Zero-energy scattering off a soft barrier

(a) In three dimensions H = −∇² + V (ħ²/2m = 1), with V = 80 − 40r² for r < 1 and V = 0 beyond. The regular zero-energy solution with ℓ = 1 has the radial part r(1 − a/r³) outside. Enclose a.
(b) As in (a), with V = 80 − 40r³ in place of 80 − 40r².

Bounds are rounded outwards (lower ones down, upper ones up). Gaps and percentages come from the rounded numbers as printed.

(a) Write that part as rf. Then f + Kf = 1, where K takes each rⁿ in Vf to ((n + 5)/3 − rⁿ⁺²)/((n + 2)(n + 5)). K is positive for the product (f, g) = (1/3)∫Vfg r⁴dr, and a = (1, (1 + K)⁻¹1). The Born terms are mₖ = (1, Kᵏ1).

m₀ = (1, 1) = 16/3 − 40/21 = 24/7. As K ≥ 0, a ≤ 24/7 < 3.429.

K1 = 10 − 8r² + 10r⁴/7, so m₁ = (1, K1) = 160/3 − 1040/21 + 3040/189 − 400/231 = 37760/2079. Schwinger's a ≥ 2(1, g) − (g, (1 + K)g) with constant g gives a ≥ m₀²/(m₀ + m₁) = (24/7)²/(44888/2079) = 21384/39277 > 0.544.

m₂ = (K1, K1) = 1600/3 − 800 + 96640/189 − 3520/21 + 17600/637 − 800/441 = 1768960/17199. The same step on m₀ − a = (1, K(1 + K)⁻¹1) gives a ≤ m₀ − m₁²/(m₁ + m₂) = 24/7 − (37760/2079)²/(22894720/189189) < 0.703.

So 0.544 ≤ a ≤ 0.703, a gap of 26% of a itself. Numerically (uncertified) a ≈ 0.6199. On the same scale the lower bound misses it by 12%, and the upper bounds 3.429 and 0.703 by 453% and 13%. The partial sums of the Born series Σ(−1)ᵏmₖ are 3.43, −14.7 and 88.1, and it diverges, since its terms have begun to grow.

(b) m₀ = (1, 1) = 16/3 − 5/3 = 11/3. As K ≥ 0, a ≤ 11/3 < 3.667.

K1 = 32/3 − 8r² + r⁵, so m₁ = (1, K1) = 512/9 − 640/21 − 160/9 + 40/3 − 40/39 = 17152/819. Schwinger's a ≥ 2(1, g) − (g, (1 + K)g) with constant g gives a ≥ m₀²/(m₀ + m₁) = (11/3)²/(20155/819) = 11011/20155 > 0.546.

m₂ = (K1, K1) = 16384/27 − 40960/63 − 5120/27 + 5120/27 + 2560/9 − 320/3 − 2560/117 + 16 − 20/27 = 314036/2457. The same step on m₀ − a = (1, K(1 + K)⁻¹1) gives a ≤ m₀ − m₁²/(m₁ + m₂) = 11/3 − (17152/819)²/(365492/2457) < 0.719.

So 0.546 ≤ a ≤ 0.719, a gap of 28% of a itself. Numerically (uncertified) a ≈ 0.6264. On the same scale the lower bound misses it by 13%, and the upper bounds 3.667 and 0.719 by 485% and 15%. The partial sums of the Born series Σ(−1)ᵏmₖ are 3.67, −17.3 and 111, and it diverges, since its terms have begun to grow.